Quantum bond vibrations in a C₁₆H₁₂ skeleton with two five-membered rings and one eight-membered ring

In a Su–Schrieffer–Heeger model without Coulomb terms, 16 π electrons in all, each of spin ½, move on 16 carbon atoms, bonded along 1–2–3–4–5–6–7–8–9–10–11–1, 5–9, 6–12–13–14–15–16–12. The one-electron matrix h has −t on each of the 18 bonds, and each t is the coordinate of its own untruncated oscillator, with the potential (t − 1)²/κ and the quantum ω. In units of an unstrained bond's hopping, κ = 0.6 and ω = 0.05. Enclose the ground energy E, counted from the free oscillators' zero-point energy.

Bounds are rounded outwards (lower ones down, upper ones up), and both terms of a bond's energy are rounded so as to lower it. The tables' gaps come from the printed numbers.

At t = 1, det(x + h) = x(x² + x − 1)(x¹³ − x¹² − 16x¹¹ + 15x¹⁰ + 98x⁹ − 87x⁸ − 288x⁷ + 245x⁶ + 411x⁵ − 340x⁴ − 241x³ + 197x² + 23x − 18). The occupied Hückel levels are −2.430, −2.046, −1.721, −1.487, −1.101, −0.855, −0.618, −0.327, which give −21.170. A Lewis structure that doubles 1–11, 2–3, 4–5, 6–12, 7–8, 9–10, 13–14, 15–16, at t = 1.6, gives E ≤ −8·2.6 = −20.8.

At any geometry the electrons' energy is at least −tr|X|, with X = h − μ, and tr|X| ≤ tr(A + XA⁻¹X)/2 for every matrix A > 0. That is quadratic in the t's, so H lies above a set of softened harmonic oscillators. For μ = 0 and a diagonal A, each atom adds −A/2. A bond gains −ct², with c the mean of 1/A on its two atoms, and its ground energy is −c/(1 − κc) + (ω/2)(√(1 − κc) − 1).
A = 2.1, as in McClelland's bound, gives E ≥ −16·1.05 − 18(0.6667 + 0.0039) = −28.8708. Better, take A = 2 on the twelve atoms with two bonds and 2.4 on the four atoms with three bonds:
nine bonds of type 2–2: c = 1/2, 1 − κc = 7/10, energy −0.7143 − 0.0041
six bonds of type 2–3: c = 11/24, 1 − κc = 29/40, energy −0.6322 − 0.0038
three bonds of type 3–3: c = 5/12, 1 − κc = 3/4, energy −0.5556 − 0.0034
So E ≥ −(12·2 + 4·2.4)/2 − 9·0.7184 − 6·0.636 − 3·0.559 = −28.7586.

From above, relaxing the bonds to t = 1 + κp, with p the bond order, moves the levels to −3.22, −2.79, −2.36, −2.06, −1.46, −1.18, −0.89, −0.50, at an elastic cost of 3.885. From the unrounded levels, that determinant gives E ≤ −25.031, and mixing in states with one phonon and one electron–hole pair gives E ≤ −25.061 (40 ms). The unrounded levels' HOMO–LUMO gap goes from 0.327 to 0.648. The tables give upper minus lower bound relative to the upper bound's gain over Hückel, here 3.891. The choice A = |X|, with μ at the Fermi level, makes the inequality exact at one geometry. At the relaxed one its diagonal is 1.74, 1.75, 1.76, 1.71, 2.00, 2.01, 1.74, 1.74, 2.03, 1.69, 1.76, 2.03, 1.72, 1.77, 1.77, 1.72. The first two rows are worked above, and each later bound is a separate certificate with a full matrix A.
A | E ≥ | gap
a number | −28.8708 | 98%
by number of bonds | −28.7586 | 95%
|X| with every t ≈ 1.35 | no bound: the oscillators are unstable | undefined
|X| at the relaxed geometry | −25.197 | 3.5%
optimized (60 ms) | −25.191 | 3.3%

At the relaxed geometry the comparison potential touches the true one and is convex, so for classical nuclei that geometry is the global minimum (to 10⁻⁶ in energy). The optimized A leaves frequencies of 0.37 to 0.86 times ω. Against the determinant it loses 0.160, 3.0% of that in the potential's minimum and 97.0% in zero-point energy, while the phonon admixture gains 0.030. Uncertified:
bonds | Hückel p | relaxed t | mean t in the lower bound
1–2 | 0.54 | 1.30 | 1.32
1–11, 2–3 | 0.70 | 1.44 | 1.42
3–4 | 0.55 | 1.31 | 1.32
4–5 | 0.66 | 1.42 | 1.40
5–6 | 0.55 | 1.33 | 1.32
5–9 | 0.30 | 1.15 | 1.17
6–7, 12–13, 12–16 | 0.58 | 1.34 | 1.34
6–12 | 0.42 | 1.25 | 1.26
7–8 | 0.66 | 1.41 | 1.41
8–9 | 0.59 | 1.34 | 1.34
9–10 | 0.65 | 1.41 | 1.39
10–11 | 0.56 | 1.31 | 1.33
13–14, 15–16 | 0.67 | 1.41 | 1.42
14–15 | 0.62 | 1.36 | 1.35

one change | range of relaxed t | E ≥, relaxed A | E ≥, optimized A | E ≤ | gap
ω = 0.03 | as above | −25.131 | −25.129 | −25.049 | 2.1%
ω = 0.3 | as above | −26.022 | −25.885 | −25.186 | 17%
ω = 0.5 | as above | −26.682 | −26.367 | −25.266 | 27%
ω = 1 | as above | −28.332 | −27.435 | −25.422 | 47%
κ = 0.1 | 1.03 to 1.07 | −21.844 | −21.843 | −21.817 | 4.0%
κ = 0.2 | 1.06 to 1.14 | −22.515 | −22.514 | −22.464 | 3.9%
κ = 0.3 | 1.08 to 1.22 | −23.186 | −23.184 | −23.112 | 3.7%
κ = 1.2 | 1.25 to 2.00 | unstable | −29.286 | −29.002 | 3.6%
κ = 1.5 | 1.31 to 2.35 | unstable | −31.424 | −31.052 | 3.8%